The Ising ferromagnet in a field on a two-dimensional net with coordination 5 and 6, from its Lee–Yang zeros

The infinite net has sites A, B, C and D in each cell (r₁,r₂). The bonds are A–C, A–D, A–D(−1,0), A–D(0,−1), A–D(−1,−1), B–C, B–C(1,0), B–C(0,−1), B–C(1,−1), B–D, C–D and their translates, where a bare letter means cell 0. Relative to all spins up, each bond of unlike spins has weight u = e^(−2βJ) = 3/5, and each down spin z = e^(−2βh) = 1/2. Bound p = lim (ln Z)/N per site.

Bounds, including that on the zeros' angle, are rounded outwards (lower ones down, upper ones up). Gaps come from the printed numbers.

By Lee and Yang all zeros lie at z = e^(iθ), so p is the mean of g(x) = ½ ln(1/4 + (1/2)x) over x = 2 − 2cos θ in [0, 4], and g's derivatives alternate in sign. The cluster expansion p = Σ bₖzᵏ gives cₖ = ⟨cos kθ⟩ = −k bₖ, and then ⟨x⟩ = 2 − 2c₁, ⟨x²⟩ = 6 − 8c₁ + 2c₂, and so on.

A cell has two sites of coordination 5 and two sites of coordination 6, eleven bonds, two triangles and six four-rings. Expanding the density of down spins on Weitz's tree of self-avoiding walks gives, per cell of four sites:
4b₁ = 2u⁵ + 2u⁶, so c₁ ≈ −0.06221
4b₂ = 10u⁹ − 10u¹¹ − 2u¹², so c₂ ≈ −0.03007
4b₃ = 2u¹¹ + 20u¹² + 24u¹³ − 50u¹⁴ − (190/3)u¹⁵ + 28u¹⁶ + 38u¹⁷ + (8/3)u¹⁸, so c₃ ≈ −0.02083
4b₄ = u¹² + 17u¹⁴ + 26u¹⁵ + 123u¹⁶ − 72u¹⁷ − 576u¹⁸ − 40u¹⁹ + 719u²⁰ + 212u²¹ − 281u²² − 126u²³ − 4u²⁴, so c₄ ≈ −0.01553
4b₅ = 6u¹⁵ + 12u¹⁶ + 52u¹⁷ + 128u¹⁸ + 270u¹⁹ + 58u²⁰ − 2360u²¹ − 2626u²² + 4756u²³ + 6300u²⁴ − (17218/5)u²⁵ − 5684u²⁶ + 336u²⁷ + 1806u²⁸ + 384u²⁹ + (32/5)u³⁰, so c₅ ≈ −0.01221
4b₆ = 8u¹⁷ + 17u¹⁸ + 140u¹⁹ + 139u²⁰ + 576u²¹ + 508u²² − 700u²³ − 6227u²⁴ − 18130u²⁵ + 11096u²⁶ + (194602/3)u²⁷ + 5311u²⁸ − 90072u²⁹ − 31744u³⁰ + 55988u³¹ + 30163u³² − (34720/3)u³³ − 9253u³⁴ − 1104u³⁵ − (32/3)u³⁶, so c₆ ≈ −0.01020
The next cₖ are about −0.00894, −0.00803.

For k = 0, 1, …, the moments mₖ = ⟨xᵏ⟩ begin 1, 33194/15625, then about 6.43752, 21.5470, 75.5856, 272.499. The means of (4 − x)xᵏ begin 29306/15625, then about 2.06014, 4.20304, 10.6026, 29.8432. These means, and the rules and series below, use the unrounded cₖ.

A Gauss, Radau or Lobatto rule replaces the spectrum by a few weighted nodes with the same moments up to order K, fixing none, one or both ends of x's range as nodes. The others are the roots of a polynomial that is orthogonal under the weight which vanishes at those ends. The rule integrates a Hermite interpolant of g, whose remainder has one sign, so rules with a node at 0 give lower bounds and the others upper bounds.
K = 1: Lobatto gives 0.4689 g(0) + 0.5311 g(4) ≈ −0.325 + 0.215, so p ≥ −0.110.
   Gauss gives g(2.124), so p ≤ 0.136.
K = 2: Radau gives 0.29893 g(0) + 0.701069 g(3.03025) ≈ −0.20720 + 0.19918, so p ≥ −0.009.
   Radau gives 0.64640 g(1.0984) + 0.3536 g(4) ≈ −0.072 + 0.143, so p ≤ 0.071.
K = 3: Lobatto gives 0.21645 g(0) + 0.51524 g(2.040) + 0.26831 g(4) ≈ −0.1500 + 0.0616 + 0.1088, so p ≥ 0.020.
   Gauss, from the roots of x² − 4.0902x + 2.2518, gives 0.4715 g(0.6556) + 0.5285 g(3.435) ≈ −0.129 + 0.179, so p ≤ 0.050.
K = 4: Radau, from the roots of x² − 5.046x + 5.148, gives 0.16818 g(0) + 0.40425 g(1.420) + 0.42757 g(3.626) ≈ −0.1166 − 0.0083 + 0.1548, so p ≥ 0.029.
   Radau, from the roots of x² − 3.0853x + 1.1480, gives 0.3681 g(0.4328) + 0.4174 g(2.653) + 0.2145 g(4) ≈ −0.140 + 0.095 + 0.087, so p ≤ 0.042.

Gaps are relative to the last row's midpoint, p ≈ 0.0361.
K | p ≥ | p ≤ | gap/p
5 | 0.0335 | 0.0384 | 14%
6 | 0.0350 | 0.0371 | 5.8%
7 | 0.03563 | 0.03653 | 2.5%
8 | 0.03588 | 0.03629 | 1.1%
These rules and 8 exact moments took 2 s. Up to K = 2 the lower rules don't beat the trivial p ≥ 0. The cluster expansion begins with about 0.03110 + 0.003759 + 0.0008681 + 0.0002426 ≈ 0.03597. Over a range of z, until the bounds grow wide, K = 8 gives:
z | p ≥ | p ≤
1/10 | 0.006378 | 0.006379
1/4 | 0.016617 | 0.016619
1/2 | 0.03588 | 0.03629

The magnetization is M = ⟨(3/4)/(1/4 + (1/2)x)⟩. That function's derivatives have the opposite signs, so the K = 8 rules swap sides and give 0.9108 ≤ M ≤ 0.9180. The lowest node of the upper rule for p, x = 0.140, proves that zeros come within 0.377 radians of z = 1.